A sum of squares for two coupled anharmonic coordinates

(a) A particle in two dimensions has H = −∇² + V with V = 2y⁴ + xy²/4 + x²/4 (ħ²/2m = 1). E₀ is its lowest energy. Enclose E₀ between a sum of squares and a Gaussian.
(b) As in (a), with V = 2y⁴ + xy²/2 + x²/4.
(c) As in (a), with V = 2y⁴ + xy² + x²/4.

Bounds are rounded outwards (lower ones down, upper ones up). Gaps and percentages come from the rounded numbers as printed.

(a) For any real vector field W, H = ΣAᵢ†Aᵢ + U with Aᵢ = ∂ᵢ + Wᵢ and U = V + div W − |W|². So E₀ ≥ min U.

W = (7x/16, 7y/16) has div W = 7/8 and |W|² = 49x²/256 + 49y²/256, so
  U = 2y⁴ + xy²/4 + 15x²/256 − 49y²/256 + 7/8
    = 2(y² + x/16 − 65/1024)² + (13/256)(x + 5/32)² + y²/16 + 453877/524288
and E₀ ≥ 453877/524288 > 0.865.

W = (3x/8, 5y/4) has div W = 13/8 and |W|² = 9x²/64 + 25y²/16, so
  U = 2y⁴ + xy²/4 + 7x²/64 − 25y²/16 + 13/8
    = 2(y² + x/16 − 13/32)² + (13/128)(x + 1/2)² + y²/16 + 325/256
and E₀ ≥ 325/256 > 1.269.

W = (9x/20 + 1/10, 5y/4) has div W = 17/10 and |W|² = 81x²/400 + 25y²/16 + 9x/100 + 1/100, so
  U = 2y⁴ + xy²/4 + 19x²/400 − 25y²/16 − 9x/100 + 169/100
    = 2(y² + x/16 − 13/32)² + (127/3200)(x + 37/254)² + y²/16 + 55233/40640
and E₀ ≥ 55233/40640 > 1.359.

Upper bound. Let ψ² be Gaussian with variances (α, β) and mean (x₀, 0), so that its kinetic energy is 1/(4α) + 1/(4β). Here ⟨V⟩ = 6β² + x₀β/4 + x₀²/4 + α/4. With α = 1, β = 1/4 and x₀ = 0, E₀ ≤ (1/4 + 1) + (3/8 + 1/4) = 15/8 = 1.875.

So 1.359 ≤ E₀ ≤ 1.875, a gap of 28% of the zero-point energy. Numerically (uncertified) E₀ ≈ 1.8298. On the same scale the lower bounds 0.865, 1.269 and 1.359 miss it by 53%, 31% and 26%, and the upper by 2.5%.

(b) W = (5x/12, 5y/12) has div W = 5/6 and |W|² = 25x²/144 + 25y²/144, so
  U = 2y⁴ + xy²/2 + 11x²/144 − 25y²/144 + 5/6
    = 2(y² + x/8 − 17/288)² + (13/288)(x + 17/52)² + y²/16 + 221461/269568
and E₀ ≥ 221461/269568 > 0.82.

W = (x/3, y) has div W = 4/3 and |W|² = x²/9 + y², so
  U = 2y⁴ + xy²/2 + 5x²/36 − y² + 4/3
    = 2(y² + x/8 − 1/4)² + (31/288)(x + 18/31)² + 109/93
and E₀ ≥ 109/93 > 1.17.

W = (7x/16 + 3/16, 5y/4) has div W = 27/16 and |W|² = 49x²/256 + 25y²/16 + 21x/128 + 9/256, so
  U = 2y⁴ + xy²/2 + 15x²/256 − 25y²/16 − 21x/128 + 423/256
    = 2(y² + x/8 − 13/32)² + (7/256)(x + 5/7)² + y²/16 + 4689/3584
and E₀ ≥ 4689/3584 > 1.30.

Upper bound. Here ⟨V⟩ = 6β² + x₀β/2 + x₀²/4 + α/4. With α = 1, β = 1/4 and x₀ = −1/4, E₀ ≤ (1/4 + 1) + (3/8 − 1/32 + 17/64) = 119/64 < 1.86.

So 1.30 ≤ E₀ ≤ 1.86, a gap of 31% of the zero-point energy. Numerically (uncertified) E₀ ≈ 1.811. On the same scale the lower bounds 0.82, 1.17 and 1.30 miss it by 55%, 35% and 28%, and the upper by 2.7%.

(c) W = (x/3, y/3) has div W = 2/3 and |W|² = x²/9 + y²/9, so
  U = 2y⁴ + xy² + 5x²/36 − y²/9 + 2/3
    = 2(y² + x/4 − 1/36)² + (1/72)(x + 1)² + 211/324
and E₀ ≥ 211/324 > 0.65.

W = (x/4, y) has div W = 5/4 and |W|² = x²/16 + y², so
  U = 2y⁴ + xy² + 3x²/16 − y² + 5/4
    = 2(y² + x/4 − 1/4)² + (1/16)(x + 2)² + 7/8
and E₀ ≥ 7/8 > 0.87.

W = (x/3 + 1/3, y) has div W = 4/3 and |W|² = x²/9 + y² + 2x/9 + 1/9, so
  U = 2y⁴ + xy² + 5x²/36 − y² − 2x/9 + 11/9
    = 2(y² + x/4 − 1/4)² + (1/72)(x + 1)² + 13/12
and E₀ ≥ 13/12 > 1.08.

W = (y² + x/2, y) has div W = 3/2 and |W|² = y⁴ + xy² + x²/4 + y², so
  U = y⁴ − y² + 3/2
    = (y² − 1/2)² + 5/4
and E₀ ≥ 5/4 = 1.25.

Upper bound. Here ⟨V⟩ = 6β² + x₀β + x₀²/4 + α/4. With α = 1, β = 1/4 and x₀ = −1/2, E₀ ≤ (1/4 + 1) + (3/8 − 1/8 + 5/16) = 29/16 < 1.82.

So 1.25 ≤ E₀ ≤ 1.82, a gap of 33% of the zero-point energy. Numerically (uncertified) E₀ ≈ 1.728. On the same scale the lower bounds 0.65, 0.87, 1.08 and 1.25 miss it by 62%, 50%, 38% and 28%, and the upper by 5.3%.